Ground-state bootstrap of coupled anharmonic modes

On the whole of ℝ², with ħ = 1, H = p_x² + 0.5p_y² + V and
  V = 0.5x² − 2y² + y⁴ + 0.1x²y² + 0.5xy³ − 0.5y³.
Bound the ground energy E₀ on both sides.

Bounds, including derived ones, are rounded outwards (lower ones down, upper ones up). Widths, growth factors and percentages come from the printed numbers, and keep two significant digits.

The partial derivatives of V are
  V_x = 0.2xy² + 0.5y³ + x
  V_y = 0.2x²y + 1.5xy² + 4y³ − 1.5y² − 4y
Stationarity, ⟨[H, O]⟩ = 0, gives
  O = xp_x: ⟨p_x²⟩ = 0.1⟨x²y²⟩ + 0.25⟨xy³⟩ + 0.5⟨x²⟩
  O = yp_y: ⟨p_y²⟩ = 0.2⟨x²y²⟩ + 1.5⟨xy³⟩ + 4⟨y⁴⟩ − 1.5⟨y³⟩ − 4⟨y²⟩
  O = p_x: 0.2⟨xy²⟩ + 0.5⟨y³⟩ + ⟨x⟩ = 0
  O = p_y: 0.2⟨x²y⟩ + 1.5⟨xy²⟩ + 4⟨y³⟩ − 1.5⟨y²⟩ − 4⟨y⟩ = 0
So E₀ = ⟨ε⟩, with ε = 0.3x²y² + 1.5xy³ + 3y⁴ − 1.25y³ + x² − 4y².

Every state has ⟨O†O⟩ ≥ 0, and the ground state also has ⟨O†[H, O]⟩ ≥ 0, as O cannot lower its energy. For O = ∂_x + W, with a polynomial W, these are ⟨P⟩ ≥ 0 and ⟨N⟩ ≥ 0, where
  P = 0.5xV_x + W² − W_x, N = ½V_xx − 2WV_x + W_x² + 0.5W_y², and likewise in the other variables, with their own ⟨p²⟩ from above as the first term of P.

From below:
  O = ∂_x + 0.1 + 0.6x + 0.3y: P₁ = 0.1x²y² + 0.25xy³ + 0.86x² + 0.36xy + 0.09y² + 0.12x + 0.06y − 0.59
  O = ∂_y − 0.8 + 0.3x + 0.2y + 0.1xy + 0.6y²: P₂ = 0.21x²y² + 1.62xy³ + 4.36y⁴ + 0.06x²y + 0.4xy² − 1.26y³ + 0.09x² − 0.04xy − 4.92y² − 0.58x − 1.52y + 0.44
  ε − P₁ − 0.5P₂ = 0.095x²y² + 0.44xy³ + 0.82y⁴ − 0.03x²y − 0.2xy² − 0.62y³ + 0.095x² − 0.34xy − 1.63y² + 0.17x + 0.7y + 0.37
This equals −0.7 + vᵀGv, where the positive pivots of G's Gaussian elimination show that it is a sum of squares:
  v = (y², xy, y, x, 1), G = [0.82, 0.22, −0.31, −0.04, −0.9; 0.22, 0.095, −0.06, −0.015, −0.22; −0.31, −0.06, 0.17, 0.05, 0.35; −0.04, −0.015, 0.05, 0.095, 0.085; −0.9, −0.22, 0.35, 0.085, 1.07], pivots ≈ 0.82, 0.036, 0.038, 0.055, 0.028
Hence E₀ ≥ −0.7.

Give weight 1 to x and y and weight 2 to each momentum. Both conditions, for all O up to a total weight, and stationarity, for products of two such O, form a semidefinite program in the moments. Its least and greatest ⟨H⟩ bound E₀, and its duals are checked exactly. The width between the bounds is relative to the zero-point energy, E₀ − min V ≈ 2.20.

constraints | free moments | lower | upper | width | seconds
⟨V⟩ with position moments only | 14 | −2.1290 | none | — | 0.05
weight 2, without ⟨O†[H, O]⟩ ≥ 0 | 11 | −0.55 | none | — | 0.06
weight 2 (8 operators) | 16 | −0.55 | 0.92 | 0.67 | 0.09
weight 3 (16 operators) | 34 | 0.028 | 0.48 | 0.21 | 0.2
weight 4 (30 operators) | 51 | 0.07510 | 0.0768 | 7.7×10⁻⁴ | 1
weight 5 (50 operators) | 84 | 0.07523722 | 0.0752393 | 9.5×10⁻⁷ | 6
weight 6 (80 operators) | 114 | 0.07523742 | 0.07523743 | 4.5×10⁻⁹ | 35

Trial states give E₀ ≤ 0.18 (Hartree product) and E₀ ≤ 0.07523743 (44 oscillator states a variable). The bootstrap's upper bound passes the first at weight 4.

With constraints left out at weight 4, each bound's distance from the opposite end of the best interval, [0.07523742, 0.07523743], grows by the factor in brackets:

restriction | lower | upper
no product of two momenta | 0.0730 (×16) | 0.166 (×58)
no O above weight 2 mixes variables | 0.061 (×100) | 0.27 (×120)
⟨O†O⟩ only without momenta | −0.10 (×1300) | 0.41 (×210)
⟨O†[H, O]⟩ ≥ 0 only to weight 3, stationarity kept | 0.059 (×120) | 0.45 (×240)
no O of weight 4 acts on y | 0.048 (×200) | 0.46 (×250)

The same constraints bound other means. The further columns are uncertified.

mean of | certified at weight 4 | a loose optimum at weight 2, without ⟨O†[H, O]⟩ ≥ 0 | Hartree product state
x | [−0.7271, −0.7225] | −0.36 | −0.73
y | [1.0328, 1.0406] | 0.26 | 1.04
x² | [1.2904, 1.2950] | 1.18 | 1.16
y² | [1.3931, 1.3995] | 1.41 | 1.34
xy | [−0.9198, −0.9136] | −0.73 | −0.75
x⁴ | [4.381, 4.405] | not fixed | 3.46
p_x² | [0.36840, 0.36861] | 0.34 | 0.40

The variance of y is at least 0.31, so the dipole sum rule makes its polarizability at least 4 × 0.31² ≥ 0.384. A Gaussian with variances 0.62 and 0.18, centred at (−0.77, 1.1), gives E₀ ≤ 0.258, above the best upper bound by 8.3% of the zero-point energy. The harmonic approximation min V + ½Σω, with min V ≈ −2.129 and ω ≈ 1.28, 3.62, gives 0.321, which is provably too high.